The order of the low levels of BeHe₂⁶⁺ (isosceles triangle with apex angle 90°, R = 1 bohr)

Two electrons move in the continuum around fixed nuclei: Be and He(2) are each a distance R from He(1), at an angle of 90°, where R = 1. In atomic units Ĥ = h₁ + h₂ + 1/r₁₂, with h = −∇²/2 − 4/r_Be − 2/r_He(1) − 2/r_He(2). Energies omit the nuclear repulsion, 4/1 + 8/1 + 8/1.4142 ≈ 17.657. The point group is Cs, with Be at (0.56, 0, 0), He(1) at (−0.34, −0.45, 0) and He(2) at (−0.78, 0.45, 0). Levels are numbered 1¹A′, 2¹A′, … in each sector. How much of their order can be proved?

Bounds are rounded outwards (lower ones down, upper ones up). Gaps come from the printed numbers.

The states of h below −1.53 are counted by the eigenvalues above 1 of its Birman–Schwinger kernel. Expanding that in 1950 Sturmians, with a bound on the rest, shows that eigenvalue number 30 is at most 0.97, so there are only 29: 19×a′ + 10×a″. Gaussian orbitals |i⟩ approximate those, and 7×a′ + 3×a″ more allow for correlation. Bounds on their residuals prove h ≥ Σ eᵢ|i⟩⟨i| − 1.53(1 − P), where P projects on all 39. These are the main ones used below, with their radius about the centre of charge, their mean inverse distance from each kind of centre (which shows where they sit) and their e:

orbital | √⟨r²⟩ | ⟨1/r_Be⟩ | ⟨1/r_He(1)⟩ | ⟨1/r_He(2)⟩ | e
1a′ | 0.668 | 3.89 | 1.09 | 0.74 | −11.522
2a′ | 0.832 | 1.22 | 2.00 | 1.47 | −7.646
3a′ | 1.03 | 0.95 | 1.43 | 1.55 | −5.894
1a″ | 1.10 | 1.12 | 0.97 | 0.78 | −5.039
4a′ | 1.3 | 1.09 | 0.89 | 1.00 | −4.370
5a′ | 1.5 | 1.13 | 0.68 | 0.77 | −4.153
6a′ | 1.4 | 0.96 | 1.03 | 0.81 | −3.756

Without repulsion a configuration has its bare energy, the sum of its e. A state with an electron outside P is only known to lie above −11.522 − 1.53 = −13.052, a ceiling on every bound from these orbitals. Bazley's projection restores part of the repulsion: by Cauchy–Schwarz, 1/r₁₂ is at least the operator that is (Q r₁₂ Q)⁻¹ on a set Q of configurations and 0 elsewhere, so that replacement lowers every level. Here Q holds all 1521 products, and the true Ĥ in the same space gives upper bounds (24 s). Each gap is relative to the level's distance below the one-electron ion at −11.511.

level | leading configuration (uncertified) | its bare energy | lower | upper | gap
1¹A′ | (1a′)² 96% | −11.522 − 11.522 = −23.044 | −20.985 | −20.775 | 2.3%
1³A′ | 1a′ 2a′ 99% | −11.522 − 7.646 = −19.168 | −18.252 | −18.222 | 0.45%
2¹A′ | 1a′ 2a′ 95% | −11.522 − 7.646 = −19.168 | −18.020 | −17.927 | 1.4%
2³A′ | 1a′ 3a′ 98% | −11.522 − 5.894 = −17.416 | −16.553 | −16.525 | 0.56%
3¹A′ | 1a′ 3a′ 96% | −11.522 − 5.894 = −17.416 | −16.476 | −16.430 | 0.94%
1³A″ | 1a′ 1a″ 98% | −11.522 − 5.039 = −16.561 | −15.621 | −15.591 | 0.74%
1¹A″ | 1a′ 1a″ 95% | −11.522 − 5.039 = −16.561 | −15.528 | −15.473 | 1.4%
3³A′ | 1a′ 4a′ 95% | −11.522 − 4.370 = −15.892 | −15.009 | −14.972 | 1.1%
4¹A′ | 1a′ 4a′ 89% | −11.522 − 4.370 = −15.892 | −14.912 | −14.841 | 2.1%
4³A′ | 1a′ 5a′ 96% | −11.522 − 4.153 = −15.675 | −14.867 | −14.836 | 0.93%
5¹A′ | 1a′ 5a′ 89% | −11.522 − 4.153 = −15.675 | −14.769 | −14.691 | 2.5%
5³A′ | 1a′ 6a′ 92% | −11.522 − 3.756 = −15.278 | −14.494 | −14.454 | 1.4%

The same calculation puts every other level at −14.442 or above, so exactly 6·1 + 6·3 = 24 states lie lower, counting each level's spin and spatial degeneracy. The proved order is 1¹A′ < 1³A′ < 2¹A′ < 2³A′ < 3¹A′ < 1³A″ < 1¹A″ < 3³A′ < {4¹A′, 4³A′} < 5¹A′ < 5³A′, with overlapping enclosures in braces.

Separate Temple–Lehmann bounds with correlated Gaussians narrow 1¹A′ to [−20.7872971, −20.7871970], 1³A′ to [−18.224478, −18.224072] and 1³A″ to [−15.59507, −15.59370].

Where one configuration makes up at least half of both a triplet and a singlet of the same symmetry, the best of these enclosures test Hund's rule. The means are those of the pure configuration in each spin:

configuration | levels | ⟨r₁₂⟩ | ⟨1/r₁₂⟩ | singlet − triplet | lower level
1a′ 2a′ | 1³A′, 2¹A′ | 1.20, 1.08 | 0.950, 1.25 | [0.204072, 0.297478] | triplet
1a′ 3a′ | 2³A′, 3¹A′ | 1.28, 1.23 | 0.899, 1.02 | [0.049, 0.123] | triplet
1a′ 1a″ | 1³A″, 1¹A″ | 1.18, 1.09 | 1.00, 1.18 | [0.06570, 0.12207] | triplet
1a′ 4a′ | 3³A′, 4¹A′ | 1.31, 1.25 | 0.951, 1.14 | [0.060, 0.168] | triplet
1a′ 5a′ | 4³A′, 5¹A′ | 1.36, 1.34 | 0.861, 1.04 | [0.067, 0.176] | triplet